Anticommuting sets for a compass model on a triangle with three tails

Each site has a spin ½ with Pauli matrices X, Y, Z, and a string is a product of these. Enclose the lowest eigenvalue E₀ of
  (a) H = Y₁Y₂ + Z₁Z₃ + X₁X₄ + X₂X₃ + X₂X₅ + Y₃Y₆
  (b) H = −X₁X₂ − Z₁Z₃ − Y₁Y₄ − Y₂Y₃ − Z₂Z₅ − X₃X₆
  (c) H = −Y₁Y₂ − Z₁Z₃ − 3X₁X₄ − 3X₂X₃ + Z₂Z₅ + Y₃Y₆

Bounds are rounded outwards (lower ones down, upper ones up). Percentages come from the rounded numbers as printed.

(a) Giving each term its own lowest eigenvalue, E₀ ≥ −6. These terms anticommute:
  Y₁Y₂ with Z₁Z₃, X₁X₄, X₂X₃, X₂X₅
  Z₁Z₃ with X₁X₄, X₂X₃, Y₃Y₆
  X₂X₃ with Y₃Y₆
A sum Σ aP of mutually anticommuting strings squares to Σ a², so it is at least −√(Σ a²). Splitting the terms into such groups,
  Y₁Y₂ + Z₁Z₃ + X₁X₄ ≥ −√(1 + 1 + 1) = −√3
  X₂X₃ + Y₃Y₆ ≥ −√(1 + 1) = −√2
  X₂X₅ ≥ −1
and E₀ ≥ −1 − √2 − √3 ≥ −4.1463.

Putting a = ⟨P⟩ gives Σ⟨P⟩² ≤ 1 on any such set. These inequalities can be added with weights, even where the sets overlap. The weighted sets
  3 × {Y₁Y₂, Z₁Z₃, X₁X₄}
  3 × {Y₁Y₂, X₂X₅}
  4 × {Z₁Z₃, X₂X₃, Y₃Y₆}
add up to 6⟨Y₁Y₂⟩² + 7⟨Z₁Z₃⟩² + 3⟨X₁X₄⟩² + 4⟨X₂X₃⟩² + 3⟨X₂X₅⟩² + 4⟨Y₃Y₆⟩² ≤ 10. By Cauchy–Schwarz, with each squared coupling divided by its coefficient in that sum,
  ⟨H⟩² ≤ 10·(1/6 + 1/7 + 1/3 + 1/4 + 1/3 + 1/4) = 310/21,
so E₀ ≥ −3.8422.

For an upper bound, start from the uniform mixture with X₁X₄ = X₂X₅ = Y₃Y₆ = −1. With c = cos θ and s = sin θ, U = exp(iθG/2) has U†PU = cP + i·sPG if P anticommutes with G. Apply U in turn for
  G = X₂Z₃Y₆, c₁ = 21/29, s₁ = 20/29
  G = Y₁Z₃X₄, c₂ = 12/13, s₂ = 5/13
  G = Y₁Z₂X₅, c₃ = 24/25, s₃ = −7/25
Only products of the fixed strings have nonzero means in the starting state, so ⟨Y₁Y₂⟩ = s₃ = −7/25, ⟨Z₁Z₃⟩ = −s₂c₃ = −24/65, ⟨X₁X₄⟩ = −c₂c₃ = −288/325, ⟨X₂X₃⟩ = −s₁c₂c₃ = −1152/1885, ⟨X₂X₅⟩ = −c₃ = −24/25, ⟨Y₃Y₆⟩ = −c₁c₂ = −252/377. This gives ⟨H⟩ = −7/25 − 24/65 − 288/325 − 1152/1885 − 24/25 − 252/377 ≤ −3.7749.

Hence −3.8422 ≤ E₀ ≤ −3.7749, a gap of 1.8% of the trial energy's depth below the spectrum's mean (at 0). Numerically (uncertified) E₀ ≈ −3.7915, so the lower bound has 75% of the slack.

(b) Term by term, E₀ ≥ −6. These terms anticommute:
  X₁X₂ with Z₁Z₃, Y₁Y₄, Y₂Y₃, Z₂Z₅
  Z₁Z₃ with Y₁Y₄, Y₂Y₃, X₃X₆
  Y₂Y₃ with Z₂Z₅, X₃X₆
Grouping the terms,
  −X₁X₂ − Z₁Z₃ − Y₁Y₄ ≥ −√(1 + 1 + 1) = −√3
  −Y₂Y₃ − Z₂Z₅ ≥ −√(1 + 1) = −√2
  −X₃X₆ ≥ −1
and E₀ ≥ −1 − √2 − √3 ≥ −4.1463.

The weighted sets
  1 × {X₁X₂, Z₁Z₃, Y₁Y₄}
  1 × {X₁X₂, Y₂Y₃, Z₂Z₅}
  1 × {Z₁Z₃, Y₂Y₃, X₃X₆}
add up to 2⟨X₁X₂⟩² + 2⟨Z₁Z₃⟩² + ⟨Y₁Y₄⟩² + 2⟨Y₂Y₃⟩² + ⟨Z₂Z₅⟩² + ⟨X₃X₆⟩² ≤ 3. By Cauchy–Schwarz,
  ⟨H⟩² ≤ 3·(1/2 + 1/2 + 1 + 1/2 + 1 + 1) = 27/2,
so E₀ ≥ −3√6/2 ≥ −3.6743.

For an upper bound, start from the uniform mixture with Y₁Y₄ = Z₂Z₅ = X₃X₆ = 1. Apply U in turn for
  G = Z₁Y₃X₆, c₁ = 15/17, s₁ = 8/17
  G = X₁Y₂Z₅, c₂ = 12/13, s₂ = −5/13
  G = X₂Y₃Z₅, c₃ = 12/13, s₃ = 5/13
Then ⟨X₁X₂⟩ = −s₂ = 5/13, ⟨Z₁Z₃⟩ = s₁c₂c₃ = 1152/2873, ⟨Y₁Y₄⟩ = c₁c₂ = 180/221, ⟨Y₂Y₃⟩ = c₂s₃ = 60/169, ⟨Z₂Z₅⟩ = c₂c₃ = 144/169, ⟨X₃X₆⟩ = c₁c₃ = 180/221. This gives ⟨H⟩ = −5/13 − 1152/2873 − 180/221 − 60/169 − 144/169 − 180/221 ≤ −3.6216.

Hence −3.6743 ≤ E₀ ≤ −3.6216, a gap of 1.5% of the trial energy's depth below the spectrum's mean (at 0). Numerically E₀ ≈ −3.6458, so the lower bound has 54% of the slack.

(c) Term by term, E₀ ≥ −10. These terms anticommute:
  Y₁Y₂ with Z₁Z₃, X₁X₄, X₂X₃, Z₂Z₅
  Z₁Z₃ with X₁X₄, X₂X₃, Y₃Y₆
  X₂X₃ with Z₂Z₅, Y₃Y₆
Grouping the terms,
  −Y₁Y₂ − 3X₂X₃ + Z₂Z₅ ≥ −√(1 + 9 + 1) = −√11
  −Z₁Z₃ − 3X₁X₄ ≥ −√(1 + 9) = −√10
  Y₃Y₆ ≥ −1
and E₀ ≥ −1 − √10 − √11 ≥ −7.4790.

The weighted sets
  5 × {Y₁Y₂, Z₁Z₃, X₁X₄}
  3 × {Y₁Y₂, X₂X₃, Z₂Z₅}
  3 × {Z₁Z₃, X₂X₃, Y₃Y₆}
add up to 8⟨Y₁Y₂⟩² + 8⟨Z₁Z₃⟩² + 5⟨X₁X₄⟩² + 6⟨X₂X₃⟩² + 3⟨Z₂Z₅⟩² + 3⟨Y₃Y₆⟩² ≤ 11. By Cauchy–Schwarz,
  ⟨H⟩² ≤ 11·(1/8 + 1/8 + 9/5 + 9/6 + 1/3 + 1/3) = 2783/60,
so E₀ ≥ −6.8106.

For an upper bound, take these blocks side by side (unnormalized, with Z = 1 on ↑):
  |↑↑⟩ + |↓↓⟩ on sites 1 and 4, with ⟨Y₁⟩ = ⟨Z₁⟩ = 0, ⟨X₁X₄⟩ = 1
  2|↑↑↑⟩ + |↑↑↓⟩ + |↑↓↑⟩ − 2|↑↓↓⟩ + 2|↓↑↑⟩ − 4|↓↑↓⟩ + 4|↓↓↑⟩ + 2|↓↓↓⟩ on sites 2, 3 and 6, with ⟨Y₂⟩ = ⟨Z₃⟩ = 0, ⟨Z₂⟩ = ⟨Y₃Y₆⟩ = −3/5, ⟨X₂X₃⟩ = 4/5
  |↑⟩ on site 5, with ⟨Z₅⟩ = 1
A term's mean is the product of its parts' means in the blocks. This gives ⟨H⟩ = −3 − 3·(4/5) − 3/5 − 3/5 = −33/5 = −6.6.

Hence −6.8106 ≤ E₀ ≤ −6.6, a gap of 3.2% of the trial energy's depth below the spectrum's mean (at 0). Numerically E₀ ≈ −6.7740, so the upper bound has 83% of the slack.